Random pinning in a harmonic star lattice: the zero-point energy

Atoms of mass 1 on the infinite star lattice (the 3.12.12 tiling, whose triangles are joined by link bonds) have one displacement x each. A site has 2 triangle bonds and 1 link bond. A bond costs ½K(x_i − x_j)², with K = 4 (triangle) and 1 (link), and each site has a tether 4x². Independently, with probability 1/3, each tether is removed.
Bound the quantum ground-state energy per atom, e, with ħ = 1.

Bounds and ranges, including those in percent, are rounded outwards (lower ends down, upper ends up). Gaps and other percentages come from the printed bounds.

Let ξ = 1 or 0 be the factor on a tether's stiffness, so that ξ_k = ⟨ξᵏ⟩ = 2/3 for every k ≥ 1. With D the force-constant matrix in mass-weighted coordinates, e = ½ tr √D per atom. This is 2.026444 to 2.026445 if every ξ = 1, and 1.354642 to 1.354687 if every ξ = 0. It is jointly concave in the ξ's and, as a trace norm, jointly convex in their square roots. By Jensen's inequality, the uniform crystal with ξ = 2/3 gives e ≤ 1.846, and that with ξ = 4/9 = ⟨√ξ⟩² gives e ≥ 1.709. Raising one ξ lowers D^(−1/2), and with it the slope of e in any other, so e is also concave in the probability. Two pure domains thus give e ≥ 2/3 × 2.026444 + 1/3 × 1.354642 ≥ 1.802.

At most μ₀ = 1 mode per atom can have ω > 0. The moments μ_k = tr Dᵏ per atom are sums over closed walks on the atoms. Staying has the weight (9 + 8ξ)/m, and stepping along a bond −K/m. Using one tether j times brings a factor ξ_j:
μ₁ = 9 + 8ξ₁ = 43/3
μ₂ = 114 + 144ξ₁ + 64ξ₂ = 758/3
μ₃ = 1492 + 2736ξ₁ + 1728ξ₂ + 512ξ₃ = 14428/3
μ₄ = 19656 + 47744ξ₁ + 39552ξ₂ + 4224ξ₁² + 18432ξ₃ + 4096ξ₄ = 284248/3

Now 2e sums ω over the modes, and μ_k sums ω²ᵏ. By Hölder's inequality, e ≤ ½√(μ₀μ₁) ≤ 1.8930 and e ≥ ½√(μ₁³/μ₂) ≥ 1.7069. Polynomials that are nonnegative for ω ≥ 0 and have no odd power beyond ω, summed over the modes, do better:
(ω − 3)²(ω − 4)²(ω² + 14ω + 61) = ω⁶ − 62ω⁴ + 2245ω² − 8232ω + 8784 ≥ 0, so 16464e ≤ 8784μ₀ + 2245μ₁ − 62μ₂ + μ₃, or e ≤ 1.8287.
ω(ω − 3)²(ω − 5)²(79ω³ + 1264ω² + 7201ω + 15360) = 79ω⁸ − 5597ω⁶ + 145549ω⁴ − 2066175ω² + 3456000ω ≥ 0, so 6912000e ≥ 2066175μ₁ − 145549μ₂ + 5597μ₃ − 79μ₄, or e ≥ 1.7755.

Such polynomials with n double roots need the moments up to μ_2n, and the best roots are Gauss nodes. The moments are exact, from an expansion in the fluctuations of ξ with the listed number of terms.
n | μ_2n/μ_(2n−1) | terms | e ≥ | e ≤ | gap/upper bound | seconds from n − 1 to n
2 | 19.7 | 15 | 1.793 | 1.824 | 1.7% | 0.002
3 | 20.3 | 41 | 1.8110 | 1.8188 | 0.43% | 0.003
4 | 20.7 | 104 | 1.81503 | 1.81781 | 0.15% | 0.003
5 | 20.9 | 255 | 1.81626 | 1.81751 | 0.069% | 0.004
6 | 21.0 | 612 | 1.81683 | 1.81741 | 0.032% | 0.006
8 | 21.2 | 3369 | 1.817185 | 1.817344 | 0.0087% | 0.02
10 | 21.3 | 17967 | 1.817324 | 1.817339 | 0.00083% | 0.1
11 | 21.3 | 41204 | 1.817332 | 1.817339 | 0.00039% | 0.3
In all, 1.817332 ≤ e ≤ 1.817339.

The random mixture lies 0.821% to 0.823% above two pure domains. At other probabilities, with n = 15:
probability | μ₁ | μ₂ | e ≥ | e ≤ | excess over domains
0.1 | 16.2 | 301.2 | 1.964712 | 1.964713 | 0.277% to 0.279%
0.25 | 15 | 270 | 1.870565 | 1.870566 | 0.648% to 0.650%
0.5 | 13 | 218 | 1.708541 | 1.708546 | 1.063% to 1.065%
0.75 | 11 | 166 | 1.538027 | 1.538073 | 1.011% to 1.017%
0.9 | 9.8 | 134.8 | 1.429971 | 1.430164 | 0.57% to 0.59%